⁷⁵Rb in the p3/2–f5/2–p1/2 shell model with a surface delta force, spin 9/2

⁷⁵Rb is modelled as nine protons and ten neutrons outside an inert ⁵⁶Ni core, in the finite basis of the orbits 1p3/2, 0f5/2 and 1p1/2 at ε = 0, 0.8 and 1.1 MeV. They interact only through the surface delta force −4πA δ(Ω₁₂), with all radial integrals set to 1 and A = 0.25 MeV. Bound E, the lowest of the 287 levels with spin I = 9/2.

Bounds are rounded outwards (lower ones down, upper ones up). Gaps come from the printed numbers.

Diagonal elements of the interaction V, in MeV:
p3/2–p3/2, J = 0…3: −0.50, −0.30, −0.10, −0.30
p3/2–f5/2, J = 1…4: −0.90, −0.36, −0.19, −0.36 (T = 0) and 0, −0.09, 0, −0.29 (T = 1)
p3/2–p1/2, J = 1, 2: −0.50, −0.30 (T = 0) and 0, −0.20 (T = 1)
f5/2–f5/2, J = 0…5: −0.75, −0.41, −0.17, −0.23, −0.07, −0.36
f5/2–p1/2, J = 2, 3: −0.20, −0.50 (T = 0) and −0.30, 0 (T = 1)
p1/2–p1/2, J = 0, 1: −0.25, −0.25
Between J = 0 pairs in p3/2, f5/2, p1/2, V ≈ [−0.50, −0.61, −0.35; −0.61, −0.75, −0.43; −0.35, −0.43, −0.25].

Average over all determinants of protons (p3/2)⁴ (f5/2)⁵, neutrons (p3/2)⁴ (f5/2)⁶. Pair counts times means of the unrounded V, isospin 0 then 1, are 10·(−0.300) + 18·(−0.167) for p3/2–p3/2, 22·(−0.375) + 66·(−0.125) for p3/2–f5/2 and 17.5·(−0.321) + 37.5·(−0.150) for f5/2–f5/2. With Σε = 8.8, this centroid, taken without regard to spin, is −24.95.

H is the sum over 171 pairs of V + (ε₁ + ε₂)/18, whose lowest eigenvalues, with their (J, T), are at least −1.437 (0, 1), −1.436 (1, 0), −0.812 (1, 0), −0.794 (2, 0) and −0.786 (2, 1). So E ≥ 171·(−1.437) ≥ −245.73. By Sasaki's bound one pair state holds at most (19 − 1)/2 = 9 pairs, so filling the multiplets gives E ≥ 27·(−1.437) + 27·(−1.436) + 27·(−0.812) + 45·(−0.794) + 45·(−0.786) ≥ −170.60.

Minimizing ⟨H⟩ over two-body density matrices that obey necessary conditions gives a lower bound. Coupled to good angular momentum, the matrix has 63 entries, with ⟨I²⟩ = 99/4 (which fixes the spin only on average) and ⟨T²⟩ ≥ 3/4. D, Q and G require ⟨O†O⟩ ≥ 0 for O = aa, a†a† and a†a, and T1 and T2 require ⟨O†O + OO†⟩ ≥ 0 for a†a†a† and a†a†a, in blocks labelled by the rank and isospin of O. Where a row's optimum clearly violates a block not yet imposed, one is named.
conditions | blocks, largest size | E ≥ | gap | violated eigenvalue | time
D | 10, 5 | −155.90 | 6581% | G(1, 0): −16 | 30 ms
DQ | 20, 5 | −31.28 | 223% | G(1, 0): −0.85 | 50 ms
DG | 22, 8 | −29.89 | 152% | Q(2, 0): −0.17 | 90 ms
DQG | 32, 8 | −28.23 | 67% | T2(1/2, 1/2): −0.093 | 0.1 s
+T1 | 45, 22 | −28.23 | 67% | T2(1/2, 1/2): −0.093 | 0.2 s
+T2 | 60, 66 | −27.73 | 42% | – | 0.9 s
From above, diagonalization (627 states, 0.2 s) gives −26.91. So −27.73 ≤ E ≤ −26.91 MeV, with the lower bound from the +T2 row, whose own certificate isn't printed. Gaps to that upper bound are shares of 1.96 MeV, the trial state's gain below the centroid.

In the trial state, the DQG certificate's squares make up its gap of 1.32 MeV (G 58%, Q 42%). Of its 12 G blocks, these matter most. Listed, from unrounded values, are the lowest eigenvalue at the DQ optimum, the MeV lost if the block is dropped, its squares' value in the trial state, and the main transitions in its leading square.
block | eigenvalue | loss | value | transitions
(1, 0) | −0.85 | 0.47 | 0.17 | 43% p3/2→p3/2, 37% f5/2→p3/2, 11% p1/2→p1/2
(2, 0) | −0.46 | 0.16 | 0.23 | 43% p1/2→p3/2, 24% p1/2→f5/2, 20% f5/2→p1/2
(1, 1) | −0.33 | 0.11 | 0.34 | 43% f5/2→p3/2, 23% f5/2→f5/2, 15% p1/2→p1/2

The orbits' occupations (uncertified), and the number of pairs in the fullest J = 0 isotriplet:
optimum | p3/2 | f5/2 | p1/2 | pairs
DQ | 7.27 | 8.90 | 2.83 | 7.65
DQG | 7.32 | 9.07 | 2.60 | 3.50
+T1 | 7.32 | 9.07 | 2.60 | 3.50
+T2 | 7.27 | 9.34 | 2.39 | 2.82
diagonalization | 7.33 | 9.28 | 2.39 | 2.65

With ⟨H⟩ ≤ −26.91 added, the last rung proves that the lowest state has, on average, 6.05 to 7.97 nucleons in p3/2, 7.80 to 10.58 in f5/2 and 1.17 to 3.70 in p1/2. So f5/2 holds at least 0.42 fewer than the 11 of simple filling.